The Hartree–Fock weight in aniline, from energy moments

Aniline, C₆H₇N, is the planar ring C(NH₂)–CH–CH–CH–CH–CH, numbered 1 to 6 in that order, with N7 on C1. The ring atoms lie on a circle in the yz plane, with z pointing from its centre to C1 and numbers increasing from +z towards +y, and outside bonds are radial (120° angles within substituents). Its bonds, and their symmetric copies, are C1–C2 = 1.41, C2–C3 = 1.39, C3–C4 = 1.40, C1–N7 = 1.38, N–H = 1.01 and C–H = 1.09 Å. Ĥ is the Coulomb Hamiltonian of 8 π electrons (42 more are frozen) in 7 orbitals: π₁² π₂² π₃² π₄² of Hartree–Fock (RHF) in cc-pVDZ, and the 3 virtual π combinations closest to the STO-3G space. Its rounded integrals define a finite-basis problem, not the continuum one. Energies are in mEh, with totals counted from E(RHF) = −285.754 Eh. The Fock levels are π₁ −527 (30% on N7), π₂ −437 (40% on N7), π₃ −332 (27% each on C2 and C6), π₄ −277 (29% on C4), π₅ 250 (27% each on C3 and C5), π₆ 265 (36% on C1) and π₇ 479 (19% on C1). Percentages are uncertified weights of orbitals on atoms and, below, of vectors in excitations i → a of the RHF determinant (only the largest are listed).

ψ is the lowest of 260 ¹A₁ states (in C₂v), with energy E₀. Bound w = |⟨Φ|ψ⟩|², for the RHF determinant Φ, from its Lanczos coefficients a_k (diagonal) and b_k, which encode its energy moments, and a sharp floor under the second level. Bounds are rounded outwards. Widths are taken from the printed bounds; other table entries, intermediate steps and diagnostics use unrounded values.

As exceptions, (V/D)², the share of the variance and the share of the slack come from the printed numbers.

The second ¹A₁ level (73% π₄ → π₆), rounded down, is β = 281. A verified Cholesky factorization of Ĥ − β plus a rank-one term proves that only ψ lies below it (this step needs the whole matrix, and is not timed below). So w is Φ's whole weight below 281. These are the heaviest excitations in ψ, each with the norm V and mean energy D of its part of ĤΦ, and the first-order weight (V/D)² (all uncertified):
excitation | coupling V | energy D | (V/D)² | weight in ψ
π₃ π₄ → π₅ π₆ | 87 | 747 | 0.014 | 0.019
π₃² → π₅² | 79 | 677 | 0.014 | 0.016
π₄² → π₆² | 66 | 651 | 0.010 | 0.012
π₂ π₃ → π₅ π₇ | 57 | 1147 | 0.0025 | 0.0053
π₁ π₃ → π₅ π₇ | 58 | 1211 | 0.0023 | 0.0052

Their V² make up 49% of the variance, b₁² = 224.53². With a₁ = 0, Cantelli's inequality gives w ≥ 281²/(281² + 224.53²) ≈ 0.610. Next, a₂ = 879.13, so the Ritz values are 439.565 ∓ √(439.565² + 224.53²) = −54.03 and 933.16. As E₀ is below the first, averaging (Ĥ − 933.16)² in Φ gives w ≤ (224.53² + 933.16²)/987.19² ≈ 0.946 (Gauss). For the other side, the pivots of the Lanczos matrix minus β start from d₁ = −281, with d₂ = 879.13 − 281 + 224.53²/281 = 777.5. Closing the chain with a* = β + b₂²/d₂ = 281 + 395.05²/777.5 = 481.7 makes β an eigenvalue, with the levels −74.8, 281 and 1154.7 (Gauss–Radau) and the lowest eigenvector (1, −0.3333, 0.2366). No spectrum with these moments has less weight below β (Chebyshev–Markov–Stieltjes), so w ≥ 1/(1 + 0.3333² + 0.2366²) ≈ 0.856.

Repeating this for 8 steps (0.3 ms to find a_k and b_k), the lowest levels also enclose E₀ (Lehmann, Ritz). The last column uses the uncertified w = 0.91411:
k | a_k | b_k | d_k | a* | E₀ ≥ | E₀ ≤ | w ≥ | w ≤ | width/(1 − w)
1 | 0 | 225 | −281 | 102 | −179.5 | 0 | 0.610 | 1 | 4.5
2 | 879 | 395 | 778 | 482 | −74.9 | −54.0 | 0.856 | 0.946 | 1.0
3 | 1246 | 632 | 765 | 803 | −66.2 | −61.3 | 0.896 | 0.925 | 0.34
4 | 1767 | 679 | 964 | 758 | −64.1 | −63.0 | 0.9094 | 0.9171 | 0.090
5 | 1762 | 715 | 1004 | 790 | −63.65 | −63.42 | 0.9129 | 0.9150 | 0.024
6 | 2170 | 1004 | 1380 | 1011 | −63.542 | −63.482 | 0.91388 | 0.91451 | 0.0073
7 | 1909 | 1062 | 898 | 1537 | −63.526 | −63.504 | 0.91405 | 0.91431 | 0.0030
8 | 2256 | 968 | 719 | 1583 | −63.5226 | −63.5158 | 0.914089 | 0.914179 | 0.0010

At k = 3, 62% of the slack is in the lower bound, whose spectrum puts 0.057 at 281. The true second level has 0.0037, and the heaviest excited levels have 0.019 at 470 (35% π₁ → π₆), 0.020 at 502 (15% π₄² → π₆²) and 0.0066 at 515 (25% π₃ π₄ → π₅ π₆), uncertified. Lowering β to 109 or 5 would leave w ≥ 0.838 or 0.586. Knowing E₀ = −63.52 would give Eckart's w ≥ 281/344.52 ≈ 0.815, and Gordon's w ≤ 1/(1 + (63.52/224.53)²) ≈ 0.926, and then [0.902, 0.917] at k = 2, [0.9114, 0.9146] at k = 3 and [0.91359, 0.91426] at k = 4.